The ground-state spin of Mn₁₀ as a triangulated polyhedron with 10 vertices

All 10 sites are Mn²⁺ (s = 5/2). H = Σ J Sᵢ·Sⱼ over 24 bonds (model values, cm⁻¹):
J = 3 on the path 1–2–…–10, 1–3, 1–7, 1–8, 2–6, 2–7, 3–6, 3–8, 4–6, 4–8, 4–10, 5–9, 5–10, 6–9, 7–9, 8–10
Without diagonalizing, which total spin from 0 to 25 has the least energy E(S)? M is the total Sᶻ.

Bounds are rounded outwards (lower ones down, upper ones up). Differences and the percentage come from the printed bounds.

Lieb–Mattis fails on the loop 1–2–3–1, with its 3 antiferromagnetic bonds. A best collinear state turns 2, 5, 6, 8 down and frustrates 1–3, 1–7, 2–6, 3–4, 4–10, 5–6, 7–9, 9–10, for an energy −450 + 2×150 = −150 and |M| = 5. Others tie with it at |M| = 0.

S(A) sums the spins on the sites A, and a ⊗ b → c gives the sizes of two spins and of their sum. In a coupled state Sᵢ acts as gᵢS(A) (projection theorem), with g = 1 at first. Joining A to B adds the energy K times the product S(A)·S(B), where K = Σ J gᵢgⱼ over the bonds between them:
  Align S(1,6) to 5: g = 1/2.
  Align S(3,7) to 5: g = 1/2.
  Align S(4,9) to 5: g = 1/2.
  Align S(5,8) to 5: g = 1/2.
  S(4,9) with S(5,8), 5 ⊗ 5 → 5: product (30 − 30 − 30)/2 = −15, K = 4×3×(1/2)×(1/2) = 3, energy −45; g scales by 1/2 and 1/2.
  S(4,5,8,9) with S₁₀, 5 ⊗ 5/2 → 5/2: product (8.75 − 30 − 8.75)/2 = −15, K = 4×3×(1/4) = 3, energy −45; g scales by (30 − 15)/8.75 = 12/7 and −5/7.
  S(1,6) with S(3,7), 5 ⊗ 5 → 5: product (30 − 30 − 30)/2 = −15, K = 4×3×(1/2)×(1/2) = 3, energy −45; g scales by 1/2 and 1/2.
  S₂ with S(4,5,8,9,10), 5/2 ⊗ 5/2 → 5: product (30 − 8.75 − 8.75)/2 = 6.25, K = 0, energy 0; g scales by 1/2 and 1/2.
  S(1,3,6,7) with S(2,4,5,8,9,10), 5 ⊗ 5 → 0: product (0 − 30 − 30)/2 = −30, K = 4×3×(1/4)×(1/2) + 8×3×(3/14)×(1/4) = 39/14, energy −585/7.
So min E ≤ −3×45 − 585/7 = −1530/7, with S = 0. A matrix-product state certifies E(0) ≤ −236.88. Any sector with a lower bound above that is out.

Split H − 20.25M into solvable pieces and their symmetry images, whose minima add up to a lower bound. M′ is a piece's own M:
  0.75 S(1,2,3)² − 6.75M′ is least at spin 7/2: 0.75×15.75 − 6.75×(7/2) = −11.8125; likewise S(1,2,7)², S(4,5,10)² and S(5,9,10)²
  0.75 S(1,3,8)² − 3.375M′ is least at spin 3/2: 0.75×3.75 − 3.375×(3/2) = −2.25 [8 images]
  0.75 S(3,4,6)² − 3.375M′ is least at spin 3/2: 0.75×3.75 − 3.375×(3/2) = −2.25; likewise S(3,4,8)², S(6,7,9)² and S(7,8,9)²
Bonds in several pieces get their full J: 2×1.5 = 3 on 1–2, 1–3, 1–8, 3–4, 3–6 (and bonds equivalent by symmetry). The pieces' fields total 2×6.75 + 2×3.375 = 20.25 on 1, 2, 5, 10; 6.75 + 4×3.375 = 20.25 on 3, 4, 7, 9; 6×3.375 = 20.25 on 6, 8. Subtract the squares' s(s+1) terms, 315. The sum is −4×11.8125 − 8×2.25 − 4×2.25 − 315 = −389.25, so at M = S, E(S) ≥ −389.25 + 20.25S. That reaches −236.88 at S ≈ 7.52, and excludes S ≥ 8.

A moment bound minimizes ⟨H⟩ requiring only ⟨O†O⟩ ≥ 0 for spin polynomials O of a given degree (at degree 3, scalars and vectors on connected sites), and that S² acts as S(S+1) in the moments used. Optimality adds two facts about a sector's lowest state: ⟨[H, Sᵢ·Sⱼ×Sₖ]⟩ = 0, and ⟨[O, [H, O]]⟩ ≥ 0 for O = Σ c Sᵢ·Sⱼ. Certified bounds on E(S) (costs are for S = 0), with a dash where one wasn't run:
S | multiplets | degree 1 (12 moments, <0.1 s) ≥ | degree 2 (192, 0.1 s) ≥ | + optimality (192, 0.3 s) ≥ | + degree 3 (1709, 4 s) ≥ | trial ≤
0 | 70,146 | −285.44 | −243.09 | −241.98 | −238.42 | −236.88
1 | 204,050 | −284.58 | −241.77 | −240.59 | −237.13 | −235.23
2 | 319,725 | −281.54 | −238.50 | −237.26 | −233.82 | –
3 | 407,925 | −276.59 | −233.28 | – | – | –
4 | 463,155 | −269.75 | −226.11 | – | – | –
5 | 484,155 | −261.01 | −217.02 | – | – | –
6 | 473,670 | −250.40 | −206.03 | – | – | –
7 | 437,590 | −237.91 | −193.13 | – | – | –
The spins not listed are already excluded.

Degree 1 removes none; degree 2 removes S = 3 to 7; optimality removes none; degree 3 removes S = 2. E(0) is enclosed to 1.54 cm⁻¹ (0.65% of 236.88). The bounds don't decide between S = 0 and 1. The trial energy for S = 1 is 1.65 cm⁻¹ above that for 0, and E(1) is enclosed to 1.9.

Uncertified, symmetrized ⟨Sᵢ·Sⱼ⟩ at S = 0 in the last relaxation (trial state in brackets), for one bond of each symmetry class: −1.90 (−1.88) on 1–2, −4.29 (−4.29) on 1–3, −3.34 (−3.48) on 1–8, −3.88 (−4.08) on 3–4, −2.53 (−2.35) on 3–6.